Three different atoms in a one-dimensional trap

Atoms A, B and C of masses 1, 1 and 2 move on a continuous line, each in a harmonic trap with ħ = ω = 1. Pairs repel by gδ(x − x′), with g(AB) = 10, g(AC) = 0.5 and g(BC) = 2. E is the lowest level of even parity of the internal motion, without the centre of mass's ½.

Bounds are rounded outwards (lower ones down, upper ones up). Gaps come from the printed numbers.

In mass-scaled coordinates this is a plane oscillator, where a pair of reduced mass μ makes a δ line of strength γ = g√μ: 10√(1/2) = 7.0711 for AB, 0.5√(2/3) = 0.40825 for AC and 2√(2/3) = 1.6330 for BC. Each ordering fills a wedge of angle φ, with cos²φ = (1/2) × (2/3)/1² = 1/3 (54.736°) for BAC, cos²φ = (1/2) × (2/3)/1² = 1/3 (54.736°) for ABC and cos²φ = (2/3) × (2/3)/2² = 1/9 (70.529°) for ACB. Free levels are 1, 3, 3, 3, 5, 5, 5, 5, …, and hard cores on all three pairs give 1 + 180°/70.529° in ACB, so 1 ≤ E ≤ 3.553.

In the free state with (0, 0) quanta along and across AB, √π V = 7.0711 + 0.40825 + 1.6330 ≈ 9.112, so first order estimates 1 + 9.112/√π = 6.141, beyond even the hard-core value.

Weinstein weakens each line by letting it act on only n Hermite modes. With G their free resolvent, each negative eigenvalue of 1/γ + G(ε) is a level lifted above ε. Take ε = 2.17 and the mode exp(−x²/2), which leaves 1.67 for the motion across. On one line G = Γ(−0.585)/2Γ(−0.085) = 0.1469. Between lines √π G = Σⱼ C(2j, j) 4⁻ʲ cos²ʲφ/(2j + 1 − ε):
AB and AC: −1/1.17 + (1/6)/0.83 + (1/24)/2.83 + (5/432)/4.83 + (35/10368)/6.83 + …, so the whole series gives G = −0.3589
AB and BC: −1/1.17 + (1/6)/0.83 + (1/24)/2.83 + (5/432)/4.83 + (35/10368)/6.83 + …, so G = −0.3589
AC and BC: −1/1.17 + (1/18)/0.83 + (1/216)/2.83 + (5/11664)/4.83 + 4.17×10⁻⁵/6.83 + …, so G = −0.4435.
On AB, AC and BC, 1/γ + G = [[0.1414 + 0.1469, −0.3589, −0.3589], [−0.3589, 2.4495 + 0.1469, −0.4435], [−0.3589, −0.4435, 0.6124 + 0.1469]], with eigenvalues −0.014, 0.929 and 2.73. Of one free level under 2.17, none can stay, so E ≥ 2.17. At 2.22, [[0.332, −0.332, −0.332], [−0.332, 2.640, −0.421], [−0.332, −0.421, 0.803]] lifts zero of one, too few.

Rayleigh–Ritz with polynomials in each wedge's polar coordinates gives upper bounds. Gaps are relative to the shift from 1, about 1.38.
n | trial functions | lower | upper | gap | time
1 | 7 | 2.17 | 2.42 | 18% | 60 ms
2 | 19 | 2.359 | 2.381 | 1.6% | 70 ms
4 | 61 | 2.3754 | 2.3795 | 0.30% | 80 ms
8 | 127 | 2.3783 | 2.3795 | 0.087% | 0.12 s
16 | 271 | 2.37909 | 2.37942 | 0.024% | 0.23 s
32 | 433 | 2.37930 | 2.37942 | 0.0087% | 0.79 s
So 2.37930 ≤ E ≤ 2.37942. Eight modes give 1.714 without AB (whose trial ⟨V⟩ is 0.089), 2.172 without AC (whose trial ⟨V⟩ is 0.172) and 1.985 without BC (whose trial ⟨V⟩ is 0.172).

The same methods enclose the other low levels of this symmetry.
level | free | bounds (lower at n = 8) | all cores hard
second | 3 | [3.541420, 3.541439] | 1 + 180°/54.736° ≈ 4.289 in BAC
third | 3 | [3.846980, 3.847046] | 1 + 180°/54.736° ≈ 4.289 in ABC
fourth | 3 | [4.2911, 4.2941] | 3 + 180°/70.529° ≈ 5.552 in ACB
fifth | 5 | [5.193863, 5.193866] | 1 + 360°/70.529° ≈ 6.104 in ACB
sixth | 5 | [5.505101, 5.505156] | 3 + 180°/54.736° ≈ 6.289 in BAC

Scaling all couplings:
g(AB), g(AC), g(BC) | lower at n = 16 | upper
1, 0.05, 0.2 | 1.408040 | 1.408056
5, 0.25, 1 | 2.07493 | 2.07515
20, 1, 4 | 2.68083 | 2.68117
100, 5, 20 | 3.29699 | 3.29710